OHe⁹⁺ at a bond length of 1, lowest δ state: a lower bound from the local energy, built term by term

An electron moves around two fixed nuclei on the z axis: A, of charge 8, at z = −0.5, and B, of charge 2, at z = 0.5. Its distances are a from A and b from B. E is the lowest level with angular momentum 2 about the z axis. In atomic units, without the constant Coulomb energy between A and B,
  H = −∇²/2 + V, with V = −8/a − 2/b.
A large variational calculation gives E ≈ −4.96916 (computed), and the continuum for this symmetry starts at 0. The task is to prove a lower bound without a basis set.

The configurations are |a − b| ≤ 1 ≤ a + b. Let c = (a² + b² − 1)/(2ab), the cosine of the angle between the directions to A and B. The lowest state is unique and has no nodes beyond those that its symmetry forces, so it is χ times a function of a and b, where χ = (x + iy)². As ∇²χ = 0, ∇²(χf) = χΔf, where Δf = ∇²f + 2∇χ·∇f/χ. Then
  |∇a|² = 1, |∇b|² = 1, ∇a·∇b = c, Δa = 6/a, Δb = 6/b.

The local energy of φ = χ exp(−S) is
  W = Hφ/φ = V + ΔS/2 − |∇S|²/2.
For any state ψ of this form, integration by parts gives ⟨ψ|H − W|ψ⟩ = ∫|∇ψ − ψ∇φ/φ|²/2 ≥ 0, so E ≥ inf W (Barta's inequality). Here S must be finite inside the region. It may have cusps, but no kink across a surface, which would add a delta function to W. W is concave in the coefficients of S, so optimizing them is a convex problem with one constraint for each configuration, and only a few constraints are active. Adding a multiple of f to S changes W at the rate Δf/2 − ∇S·∇f. It can raise the best bound by at most its coefficient times the sum of these rates, weighted by the active constraints' Lagrange multipliers. Limits are for ε → 0⁺. Where W diverges, the constraint is that its leading coefficient is not negative, and the rates are those of that coefficient. The rates use the printed coefficients. Multipliers and optimized values are only computed. The multipliers add up to 1, apart from those where W diverges, and negligible ones are left out. “Proved” means that W ≥ the bound, with its denominators cleared, was verified rigorously for all configurations by Bernstein subdivision. Proved bounds are rounded down, and the gaps and their percentages come from the bounds and E as printed.

Start with S = αa + βb, for which
  W = (3α − 8)/a + (3β − 2)/b − α²/2 − β²/2 − αβc.
With β = 0.67 and α = 2.67, E ≥ −5.58 is proved, which leaves a gap of 0.61 to the computed E.
At the optimum, the active constraints are:
  (1) a = 2, b = 3 (on the axis, on the side of A): W = −α²/2 − αβ − β²/2 + 3α/2 + β − 14/3, multiplier 1
  (2) a = 1 + ε, b = ε (at B): εW → 3β − 2, multiplier 0.78
  (3) a = ε, b = 1 + ε (at A): εW → 3α − 8, multiplier 0.61
Constraint (1) lies on a = b − 1, where
  W = (3β − 2)/b − (α + β)²/2 + (3α − 8)/(b − 1).

Each new term comes from a scan of simple ones, with constants sized from the variational wave function. Every candidate in turn is added, with all the coefficients roughly optimized, and one is picked by how much of the gap it closes, with a penalty for a long Δf. The other candidates shown are sampled afterwards, favouring those that gain, but leaving out any that beat it or nearly tie. Pairs of the candidates shown are tried too, though some may be skipped. A pair is kept only if it looks clearly better than those tried that include the term picked and have no tiny coefficient. The search also tries dropping a term that it added earlier, or changing any constant in it. These tries are reported only when they are adopted.

Round 1. About 60 candidates are tried for a term γf, including these:
  f = a², Δf = 14. It makes ε²W → −2γ² at a = 1/ε + 1, b = 1/ε, so γ = 0.
  f = ab/(a + b), Δf = −2(ab − 3a⁴ − 3a³b − 3ab³ − 3b⁴)/(ab(a + b)³).
  f = (a − b)⁶, Δf = 36(a − b)⁵/a − 36(a − b)⁵/b + 60(1 − c)(a − b)⁴.
  f = (a − b)², Δf = 28 − 12a/b − 12b/a − 4c.
  f = ln(4 − a + b), Δf = −6/(a(4 − a + b)) + 6/(b(4 − a + b)) + 2(c − 1)/(4 − a + b)².
With all the coefficients optimized again:
  f | rates at (1), (2), (3) | weighted sum | best γ | bound
  ab/(a + b) | −1.0, 3, 3 | 3.2 | 1.1 | −5.09
  (a − b)⁶ | −3, −18, −18 | −28 | −0.098 | −5.17
  (a − b)² | −1, −6, −6 | −9.3 | −0.11 | −5.02
  ln(4 − a + b) | −0.1, 1, −0.6 | 0.31 | 3.1 | −5.00
Keep ln(4 − a + b), so that S = αa + βb + γ ln(4 − a + b).
With γ = 3.1, β = −0.3 and α = 3.35, E ≥ −5.004 is proved, which leaves a gap of 0.035.
At the optimum, the active constraints are:
  (1) a = 0.98, b = 1.41 (on the side of A): multiplier 0.86
  (2) a = 1.5, b = 0.9 (on the side of B): multiplier 0.14

Round 2. About 55 candidates are tried for a term δf, including these:
  f = a/(2 + b), Δf = 6/(a(2 + b)) − 6a/(b(2 + b)²) − 2c/(2 + b)² + 2a/(2 + b)³.
  f = (a − b)⁶.
  f = ab/(a + b).
  f = ln(1 + a + b), Δf = (1 + 5a + 5b)/(ab(1 + a + b)).
  f = (a − b)²/(0.5 + (a − b)²), Δf = 4(1 − 13a² + 26ab − 13b² − 6a⁴ + 24a³b − 36a²b² + 24ab³ − 6b⁴)/(ab(1 + 2a² − 4ab + 2b²)³).
  f = ln(5 + ab), Δf = −5(1 − 7a² − 7b² − a³b − ab³)/(ab(5 + ab)²).
With all the coefficients optimized again:
  f | rates at (1), (2) | weighted sum | best δ | bound
  a/(2 + b) | 0.014, −0.49 | −0.057 | −0.37 | −4.988
  (a − b)⁶ | 0.28, 0.098 | 0.25 | no gain (meaning under about 1% of what is left to gain)
  ab/(a + b) | −0.052, 0.14 | −0.025 | −0.086 | −5.002
  ln(1 + a + b) | −0.15, −0.17 | −0.15 | −0.20 | −4.974
  (a − b)²/(0.5 + (a − b)²) | −0.30, −1.6 | −0.48 | −0.0010 | −5.003
  ln(5 + ab) | 0.057, 0.13 | 0.067 | 0.40 | −4.978
Keep ln(1 + a + b), so that S = αa + βb + γ ln(4 − a + b) + δ ln(1 + a + b).
With δ = −0.197, γ = 3.05, β = −0.2355 and α = 3.3896, E ≥ −4.9742 is proved, which leaves a gap of 0.0050.
At the optimum, the active constraints are:
  (1) a = 0.91, b = 1.34 (on the side of A): multiplier 0.79
  (2) a = 1.4, b = 0.84 (on the side of B): multiplier 0.13
  (3) a = 1/ε, b = 1/ε + 1 (far away, on the axis, on the side of A): W → −α²/2 − αβ − β²/2, multiplier 0.08

Round 3. About 45 candidates are tried for a term ηf, including these:
  f = ln(1.5 − a + b), Δf = −6/(a(1.5 − a + b)) + 6/(b(1.5 − a + b)) + 2(c − 1)/(1.5 − a + b)².
  f = 1/(a² + b²), Δf = −4(2 + 3a² + 3b²)/(a² + b²)³.
  f = a². It makes ε²W → −2η² at a = 1/ε + 1, b = 1/ε, so η = 0.
  f = ln(5 + a² + b²), Δf = 4(36 + 5a² + 5b²)/(5 + a² + b²)².
  f = (a − b)⁵, Δf = 30(a − b)⁴/a − 30(a − b)⁴/b + 40(1 − c)(a − b)³.
  f = 1/(a + b), Δf = −6/(a(a + b)²) − 6/(b(a + b)²) + 4(1 + c)/(a + b)³.
With all the coefficients optimized again:
  f | rates at (1), (2), (3) | weighted sum | best η | bound
  ln(1.5 − a + b) | −0.249, 1.76, 0 | 0.032 | 0.035 | −4.9738
  1/(a² + b²) | 0.51, 0.62, 0 | 0.48 | 0.0026 | −4.9729
  ln(5 + a² + b²) | 0.24, 0.13, 0 | 0.21 | 0.028 | −4.9705
  (a − b)⁵ | −0.48, 0.057, 0 | −0.37 | −0.00074 | −4.9739
  1/(a + b) | 0.20, 0.20, 0 | 0.18 | 0.014 | −4.9716
Keep ln(5 + a² + b²), so that S = αa + βb + γ ln(4 − a + b) + δ ln(1 + a + b) + η ln(5 + a² + b²).
With η = 0.03, δ = −0.209, γ = 3.12, β = −0.2588 and α = 3.4012, E ≥ −4.97055 is proved, which leaves a gap of 0.0014.
At the optimum, the active constraints are:
  (1) a = 1.6, b = 1.9 (on the side of A): multiplier 0.5
  (2) a = 0.71, b = 1.19 (on the side of A): multiplier 0.42
  (3) a = 1.16, b = 0.63 (on the side of B): multiplier 0.08

Round 4. About 45 candidates are tried for a term ζf, including these:
  f = a/(a + b), Δf = 6/(a(a + b)) − 2(4 + c)/(a + b)² − 6a/(b(a + b)²) + 4a(1 + c)/(a + b)³.
  f = a²/(1 + a), Δf = 14/(1 + a) − 10a/(1 + a)² + 2a²/(1 + a)³.
  f = (a − b)².
  f = ab/(a + b).
  f = a/(0.5 + b), Δf = 6/(a(0.5 + b)) − 6a/(b(0.5 + b)²) − 2c/(0.5 + b)² + 2a/(0.5 + b)³.
  f = ln(2 + a − b), Δf = 6/(a(2 + a − b)) − 6/(b(2 + a − b)) + 2(c − 1)/(2 + a − b)².
With all the coefficients optimized again:
  f | rates at (1), (2), (3) | weighted sum | best ζ | bound
  a/(a + b) | −0.045, 0.21, −0.96 | −0.011 | no gain
  a²/(1 + a) | −0.905, 1.11, −0.0118 | 0.013 | no gain
  (a − b)² | 0.32, 0.26, −2.3 | 0.085 | 0.0084 | −4.97012
  ab/(a + b) | −0.585, 0.495, 1.05 | −0.0006 | no gain
  a/(0.5 + b) | −0.20, 0.60, −2.4 | −0.04 | −0.0014 | −4.97045
  ln(2 + a − b) | −0.072, 0.25, −1.3 | −0.035 | −0.012 | −4.97004
Keep ln(2 + a − b), so that S = αa + βb + γ ln(4 − a + b) + δ ln(1 + a + b) + η ln(5 + a² + b²) + ζ ln(2 + a − b).
With ζ = −0.012, η = 0.025, δ = −0.21, γ = 3.165, β = −0.2743 and α = 3.42013, E ≥ −4.97007 is proved, which leaves a gap of 0.00091.
At the optimum, the active constraints are:
  (1) a = 1.74, b = 1.88 (on the side of A): multiplier 0.46
  (2) a = 0.73, b = 1.2 (on the side of A): multiplier 0.4
  (3) a = 1.13, b = 0.77 (on the side of B): multiplier 0.12
  (4) a = 0.34, b = 1.34 (on the axis, on the side of A): multiplier 0.02

Round 5. About 40 candidates are tried for a term κf, including these:
  f = ln(2 + ab), Δf = 6a/(b(2 + ab)) + 6b/(a(2 + ab)) + 2c/(2 + ab) − a²/(2 + ab)² − b²/(2 + ab)² − 2abc/(2 + ab)².
  f = 1/(a + b).
  f = (a − b)²/(0.5 + (a − b)²).
  f = ln(0.5 + ab), Δf = −2(1 − 7a² − 7b² − 10a³b − 10ab³)/(ab(1 + 2ab)²).
The rates are left out, because not all their weighted sums are reliable.
With all the coefficients optimized again:
  f | best κ | bound
  ln(2 + ab) | 0.011 | −4.96976
  1/(a + b) | 0.0077 | −4.96961
  (a − b)²/(0.5 + (a − b)²) | −0.00030 | −4.96997
  ln(0.5 + ab) | 0.0054 | −4.96970
Keep 1/(a + b), so that S = αa + βb + γ ln(4 − a + b) + δ ln(1 + a + b) + η ln(5 + a² + b²) + ζ ln(2 + a − b) + κ/(a + b).
With κ = 0.008, ζ = −0.012, η = 0.014, δ = −0.203, γ = 3.136, β = −0.26456 and α = 3.41542, E ≥ −4.96963 is proved, which leaves a gap of 0.00047.

In all, S = 3.41542a − 0.26456b + 3.136 ln(4 − a + b) − 0.203 ln(1 + a + b) + 0.014 ln(5 + a² + b²) − 0.012 ln(2 + a − b) + 0.008/(a + b)
gives E ≥ −4.96963. The gap is 0.077% of the first one, and 0.0095% of the binding energy. Optimized, all the terms give −4.96961, and leaving out one that was added earlier would give:
  without ln(4 − a + b): −5.046
  without ln(1 + a + b): −4.9849
  without ln(5 + a² + b²): −4.97098
  without ln(2 + a − b): −4.97013